Bounds from closed walks for the Hubbard model on a two-dimensional net with four-rings, hexagons and three sites per cell at n = 1

Spin-½ electrons move on an infinite two-dimensional lattice with sites A, B and C in each cell. Each cell's bonds, with the far end's cell offset in brackets, are of four types:
  α: A–B, A–B(1,1)
  β: A–C
  γ: A–A(1,0)
  δ: C–C(1,0)
Coordination numbers are 5 for A, 2 for B, and 3 for C.

  H = −Σ_bonds t T_ij + Σ_sites U d_i,

with T_ij = Σ_σ (c†_iσ c_jσ + h.c.), n_i = n_i↑ + n_i↓ and d_i = n_i↑ n_i↓. Here t = 1 and U = 2. There is n = 1 electron per site, and e is the ground-state energy per site. What do closed walks prove about e and ⟨d⟩?

Bounds are rounded outwards (lower ones down, upper ones up). Gaps come from the printed bounds, as does the percentage after “at least”, which is rounded down.

The Langer–Mattis bound. The lattice is bipartite, so averaging over particle–hole conjugation makes every ⟨n_iσ⟩ = ½. Then b_iσ = (2n_i,−σ − 1)c_iσ has {b, b†} = 1 and ⟨{c, b†}⟩ = 0, so c and b obey Pauli's principle as two orbitals would. Since d = (c†b + b†c)/4 + n_σ/2, H is quadratic in them apart from U/4 per site, and a level ε of the hopping matrix gives the block [[ε, 0.25], [0.25, 0]] for each spin. Filling the negative levels gives
  e ≥ 0.5 − avg √(ε² + 0.25),
where avg is the mean over that matrix's spectrum. The Fermi sea in a staggered magnetic field ±Δ has ⟨d_i⟩ = ¼ − m_i², m_i being its staggered shift of ⟨n_i↑⟩. With |U|m² ≥ 2Δm − Δ²/|U|,
  e ≤ 0.5 + Δ²/2 − avg √(ε² + Δ²).

At wave vector k the levels solve ε³ + (4 cos k₁)ε² − (1 − 2 cos 2k₁ + 2 cos(k₁ + k₂))ε − 4 cos k₁ − 2 cos k₂ − 2 cos(2k₁ + k₂) = 0. Let w count the walks of j steps to each site. Then Σw², averaged over the start, is M_2j = avg ε^2j.
  From A, by j:
    1: 1 on A(−1,0), B, C, A(1,0), B(1,1). Σw² = 5.
    2: 5 on A; 2 on C(−1,0), C(1,0); 1 on A(−2,0), A(−1,−1), B(−1,0), B(0,1), B(1,0), A(1,1), A(2,0), B(2,1). Σw² = 41.
    3: 10 on A(−1,0), A(1,0); 9 on C; 6 on B, B(1,1); 3 on C(−2,0), C(2,0); 2 on A(−2,−1), A(0,−1), A(0,1), A(2,1); 1 on A(−3,0), B(−2,0), B(−1,−1), C(−1,−1), B(−1,1), C(1,1), B(2,0), B(2,2), A(3,0), B(3,1). Σw² = 397.
    4: 41 on A; 22 on C(−1,0), C(1,0); 16 on A(−2,0), A(2,0); 12 on 6 sites; 4 on C(−3,0), C(3,0); 3 on 8 sites; 2 on 4 sites; 1 on 8 sites. Σw² = 4153.
  From B, by j:
    1: 1 on A(−1,−1), A. Σw² = 2.
    2: 2 on B; 1 on A(−2,−1), B(−1,−1), C(−1,−1), A(−1,0), A(0,−1), C, A(1,0), B(1,1). Σw² = 12.
    3: 6 on A(−1,−1), A; 2 on C(−2,−1), B(−1,0), C(−1,0), C(0,−1), B(1,0), C(1,0); 1 on A(−3,−1), A(−2,−2), B(−2,−1), A(−2,0), B(0,−1), B(0,1), A(1,−1), A(1,1), A(2,0), B(2,1). Σw² = 106.
    4: 12 on 5 sites including the start; 10 on C(−1,−1), C; 7 on B(−1,−1), B(1,1); 3 on 4 sites; 2 on 6 sites; 1 on 12 sites. Σw² = 1090.
    5: 53 on A(−1,−1), A; 25 on 4 sites; 24 on B(−1,0), B(1,0); 19 on 4 sites; 14 on 4 sites; 13 on A(−2,−2), A(1,1); 4 on 4 sites; 3 on 8 sites; 2 on 6 sites; 1 on 10 sites. Σw² = 12006.
  From C, by j:
    1: 1 on C(−1,0), A, C(1,0). Σw² = 3.
    2: 3 on C; 2 on A(−1,0), A(1,0); 1 on C(−2,0), B, B(1,1), C(2,0). Σw² = 21.
    3: 9 on A; 6 on C(−1,0), C(1,0); 3 on A(−2,0), A(2,0); 2 on B(−1,0), B(0,1), B(1,0), B(2,1); 1 on C(−3,0), A(−1,−1), A(1,1), C(3,0). Σw² = 191.
    4: 22 on A(−1,0), A(1,0); 21 on C; 10 on 4 sites; 4 on A(−3,0), A(3,0); 3 on 8 sites; 1 on 6 sites. Σw² = 1919.
    5: 85 on A; 53 on C(−1,0), C(1,0); 42 on A(−2,0), A(2,0); 25 on 4 sites; 18 on A(−1,−1), A(1,1); 15 on C(−3,0), C(3,0); 6 on 4 sites; 5 on A(−4,0), A(4,0); 4 on 8 sites; 3 on 4 sites; 1 on 4 sites. Σw² = 20331.
Carried on to j = 6, this gives M_2 = (5 + 2 + 3)/3 = 10/3, M_4 = (41 + 12 + 21)/3 = 74/3, M_6 = (397 + 106 + 191)/3 = 694/3, M_8 = (4153 + 1090 + 1919)/3 = 7162/3, M_10 = 25950 and M_12 = 876062/3.

In x = ε², the square root has negative even derivatives and positive odd ones. So Gauss's quadrature overestimates its mean, and Radau's, with an extra node at x = 0, underestimates it.
  One Gauss node, at M_2: e ≥ 0.5 − √(10/3 + 0.25) ≥ −1.3930.
  One Radau node, at M_4/M_2 = 7.4 with weight M_2²/M_4 = 50/111, and Δ = 0.7: 0.5 + 0.245 − (61/111) × 0.7 − (50/111)√(7.4 + 0.49) gives e ≤ −0.9049.
More nodes are zeros of the orthogonal polynomials P_(j+1) = εP_j − a_j P_(j−1), with a_j = 10/3, 61/15, 3.6, 520/183, 74935/19032, ≈3.6144. Numbers marked ≈ are rounded from exact fractions, which the later steps use. An equation with ≈ has rounded coefficients, and the nodes solve the exact one. Each sum is of weight × square root, and its bound is certified from unrounded values.
  Gauss, to M_6: x² − 11x + 12 = 0 at 1.22800 and 9.77200; 0.75359 × 1.21573 + 0.24641 × 3.16575 ≈ 1.69623, so e ≥ −1.1963.
  Radau, to M_8, Δ = 0.51: 183x² − 2533x + 6044 = 0 at 3.06464 and 10.77689; 0.34988 × 0.51000 + 0.47625 × 1.82339 + 0.17387 × 3.32220 ≈ 1.62446, so e ≤ −0.9944.
  Gauss, to M_10: 6344x³ − 112789x² + 484287x − 299740 = 0 at 0.74171, 5.54118 and 11.49595; 0.61179 × 0.99585 + 0.26588 × 2.40649 + 0.12233 × 3.42724 ≈ 1.66834, so e ≥ −1.1684.
  Radau, to M_12, Δ = 0.44: x³ − 21.393x² + 126.37x − 166.62 ≈ 0 at 1.84532, 7.48579 and 12.06218; 0.25067 × 0.44000 + 0.47143 × 1.42791 + 0.19419 × 2.77117 + 0.08371 × 3.50083 ≈ 1.61464, so e ≤ −1.0178.
Walks of 16 steps give −1.1579 ≤ e ≤ −1.0250, and of 24 steps give −1.1524 ≤ e ≤ −1.0299, and of 32 steps give −1.1515 ≤ e ≤ −1.0312, in <0.1 s. By Radau's rule the lower formula is at most −1.1509.

Anderson's bound instead spreads one cell of H − μN over equivalent terms of an operator h on the sites A00 C00 A10 B10 C10 C20, numbered from 1, and takes its lowest level over all particle numbers. Sites are named by position, so B10 is site B of cell (1,0). The best weights, at μ = 1, round to
  h = −2 T_34 − 0.01 T_12 − 0.99 T_35 − T_13 − 0.5 T_25 − 0.5 T_56 − 0.11 d_1 + 2.11 d_3 + 2 d_4 − 0.05 d_2 + 1.93 d_5 + 0.12 d_6 + 0.06 n_1 − 1.06 n_3 − n_4 + 0.03 n_2 − 0.97 n_5 − 0.06 n_6.
With 0, 1, 2, … electrons the lowest levels are about 0.00, −3.42, −6.18, −7.26, −7.882, −7.891, −7.890, −7.883, −7.868, −7.25, −6.17, −3.42, 0.00. The proved minimum gives e ≥ [−7.8912 + 1 × 3]/3 = −1.6304. A separate certificate, not shown, has less rounded coefficients, and its own minimum over all particle numbers gives −1.6296.
Below, U varies, and the best bounds' gap is relative to |upper bound|.
U | Langer–Mattis | cluster | upper bound | gap
0.5 | −1.4131 | −1.9510 | −1.3857 | 2.0%
1 | −1.3140 | −1.8369 | −1.2642 | 3.9%
2 | −1.1515 | −1.6296 | −1.0312 | 12%
4 | −0.9158 | −1.2909 | −0.6913 | 32%
8 | −0.6348 | −0.8536 | −0.3931 | 61%
The cluster is better in no row. At large U the two formulas tend to −(20/3)/|U| and −(10/3)/|U|.

At U = 2, a Hartree–Fock state in a doubled cell (local spins up to 0.24, hardly any net spin) improves the upper bound to −1.0366, so at least 4% of the gap between the two 32-step bounds lies on the upper side. Thus −1.1515 ≤ e ≤ −1.0366. The lower bound comes from walks of 32 steps, by a separate certificate that is not shown. Since e is concave in U with slope ⟨d⟩, the chord to U = 8 gives ⟨d⟩ ≥ (−0.6348 + 1.0366)/6 ≥ 0.066, and that to U = 0 gives ⟨d⟩ ≤ (−1.0366 + 1.5288)/2 ≤ 0.247. The bound −1.5288 at U = 0 is from the same Gauss rule. Uncertified, the 32-step lower bound's slope is 0.144, and the best trial state has 0.218.